Order of two Bloch levels at Γ in a simple cubic lattice with space group Pn3̄m

A particle in the infinite continuum has H = −∇² + V, with

V = −0.3 C₁ + 0.4 C₂
C₁ = cos 2x + cos 2y + cos 2z
C₂ = sin 2x sin 2y cos z + cyclic

Lengths are in units of a/2π and energies of (2πħ/a)²/2m, for a cube of side a. Reciprocal vectors G = (h, j, l) have integer entries, and |G|² = h² + j² + l².

At Bloch vector k = (0, 0, 0), sector A is odd under (x, y, z) → (−x, y + π, z + π), (y, x, z) and (x + π, y + π, −z). Sector B is even under (−y + π, −x + π, z) and (x, z, y), and odd under (−x, y + π, z + π). Bound their lowest levels, E_A and E_B, and Δ = E_B − E_A. “+ cyclic” adds the two images, under x → y → z → x, of all the terms before it in its sum.

Bounds are rounded outwards (lower ones down, upper ones up), and each term in a sum's upper bound is rounded up. Percentages and bounds on Δ come from the printed numbers.

Term by term V ≥ −(0.3×3 + 0.4×3) = −2.1, and subdividing the cell proves V ≥ v = −1.24.

Sector A has symmetrized waves of kinetic energy 1, 5, 5, …, of which seven are needed.

function | kinetic energy t | mean square
f₁ = sin x − sin y | 1 | 1
f₂ = cos 2x sin y − sin x cos 2y | 5 | 1/2
f₃ = sin x cos 2z − sin y cos 2z | 5 | 1/2
f₄ = sin 2x cos y cos z − cos x sin 2y cos z | 6 | 1/4
f₅ = sin 3x − sin 3y | 9 | 1
f₆ = cos 3x sin 2y cos z − sin 2x cos 3y cos z | 14 | 1/4
f₇ = cos 3x cos y sin 2z − cos x cos 3y sin 2z | 14 | 1/4

C₁f₁ = −(1/2) f₁ − f₂ + f₃ + (1/2) f₅
C₂f₁ = −(1/2) f₄ − (1/2) f₆ − (1/2) f₇
Vf₁ = 0.15 f₁ + 0.3 f₂ − 0.3 f₃ − 0.2 f₄ − 0.15 f₅ − 0.2 f₆ − 0.2 f₇

So f₁ has energy θ = 1 + 0.15 = 1.15, and squared couplings (after normalization) w₂ = 0.3²/2 = 0.045, w₃ = 0.3²/2 = 0.045, w₄ = 0.2²/4 = 0.01, w₅ = 0.15² = 0.0225, w₆ = 0.2²/4 = 0.01 and w₇ = 0.2²/4 = 0.01. Orthogonal to f₁, H ≥ t + v ≥ 5 − 1.24 = 3.76. By the Schur complement, any E below 3.76 with Σ w/(t + v − E) ≤ θ − E is a lower bound. At E = 1.108 the sum is 0.09/2.652 + 0.01/3.652 + 0.0225/6.652 + 0.02/11.652 ≤ 0.0340 + 0.0028 + 0.0034 + 0.0018 = 0.0420, and θ − E = 0.042, so E_A ≥ 1.108. Temple's inequality, with variance Σw = 0.1425 and the second level at least 3.76, gives 1.15 − 0.1425/2.61 ≥ 1.095. V averages 0.15 in f₂, so f₁ + u f₂ has energy (1.15 + 0.3 u + 2.575 u²)/(1 + 0.5 u²), and u = −0.075 gives E_A ≤ 1.139.

Sector B starts at t = 1, 3, 5, …, of which six are needed.

function | t | mean square
g₁ = sin x + sin y + sin z | 1 | 3/2
g₂ = cos 2x sin y + cos 2x sin z + cyclic | 5 | 3/2
g₃ = sin 2x cos y cos z + cyclic | 6 | 3/8
g₄ = sin 3x + sin 3y + sin 3z | 9 | 3/2
g₅ = sin 2x sin 2y sin 2z | 12 | 1/8
g₆ = cos 3x sin 2y cos z + cos 3x cos y sin 2z + cyclic | 14 | 3/4

C₁g₁ = −(1/2) g₁ + g₂ + (1/2) g₄
C₂g₁ = g₃ + (3/2) g₅ − (1/2) g₆
Vg₁ = 0.15 g₁ − 0.3 g₂ + 0.4 g₃ − 0.15 g₄ + 0.6 g₅ − 0.2 g₆

Here θ = 1 + 0.15 = 1.15, and w₂ = 0.3² = 0.09, w₃ = 0.4²/4 = 0.04, w₄ = 0.15² = 0.0225, w₅ = 0.6²/12 = 0.03 and w₆ = 0.2²/2 = 0.02. E must stay below 3 − 1.24 = 1.76. At E = 1.096 the sum is 0.09/2.664 + 0.04/3.664 + 0.0225/6.664 + 0.03/9.664 + 0.02/11.664 ≤ 0.0338 + 0.0110 + 0.0034 + 0.0032 + 0.0018 = 0.0532, and θ − E = 0.054, so E_B ≥ 1.096. Temple's inequality, with variance Σw = 0.2025, gives 1.15 − 0.2025/0.61 ≥ 0.818. V averages 0.15 in g₂, so g₁ + u g₂ has energy (1.15 − 0.6 u + 5.15 u²)/(1 + u²), and u = 0.075 gives E_B ≤ 1.128.

So far −0.043 ≤ Δ ≤ 0.02, which leaves the order open. Now let P project on a sector's n functions of least kinetic energy, listed above or not. Ritz's upper bound ignores the rest. Schur's lower bound keeps the couplings to them, but lowers V to −1.24 among them. Aronszajn's lowers W = V + 1.24 ≥ 0 to WP(PWP)⁻¹PW, and also bounds the second level, which Temple's inequality needs.

sector | n | Ritz (upper) | Schur | Aronszajn | Temple | (upper − best lower)/splitting | time
A | 1 | 1.150 | 1.108 | 1.109 | 1.095 | 417% | 4 ms
A | 4 | 1.1277 | 1.1193 | 1.1193 | 1.1121 | 86% | 5 ms
A | 11 | 1.1223 | 1.1204 | 1.1204 | 1.1168 | 19% | 5 ms
A | 25 | 1.1205653 | 1.1205618 | 1.1205618 | 1.1205441 | 0.036% | 7 ms
A | 56 | 1.12056208 | 1.12056202 | 1.12056202 | 1.12056157 | 0.00061% | 12 ms
B | 1 | 1.150 | 1.097 | 1.098 | 0.818 | 529% | 4 ms
B | 3 | 1.128 | 1.107 | 1.108 | 1.077 | 204% | 4 ms
B | 7 | 1.1151 | 1.1102 | 1.1102 | 1.0937 | 50% | 5 ms
B | 16 | 1.110755 | 1.110739 | 1.110739 | 1.110598 | 0.16% | 6 ms
B | 36 | 1.11073973 | 1.11073970 | 1.11073970 | 1.11073934 | 0.00031% | 8 ms

Hence −0.00982238 ≤ Δ ≤ −0.00982229, and B is lower. Among all the levels at this k (uncertified), E_A is shared by bands 6 and 7 and E_B is band 5.

First-order perturbation theory gives Δ = 0, missing the splitting. Second order gives 1.15 − 0.09/4 − 0.01/5 − 0.0225/8 − 0.02/13 ≈ 1.12115 for A, which is provably too high, by about 6.0% of |Δ|. For B it gives 1.15 − 0.09/4 − 0.04/5 − 0.0225/8 − 0.03/11 − 0.02/13 ≈ 1.11242, which is provably too high, by about 17% of |Δ|.

Against E_A ≈ 1.120562, at n = 11 the Ritz value, 1.122269, is 0.001707 too high and the Schur bound, 1.120403, is 0.000159 too low. The omitted part of the state has mean kinetic energy 14.03 and mean potential −0.2 (uncertified), where the bound assumes −1.24. Giving every omitted function the least of their kinetic energies, 14, makes the Schur bound 1.120397, which changes its error by under 5%. Using the floor −2.1 instead makes the Schur bound 1.120254, which multiplies its error by 1.9.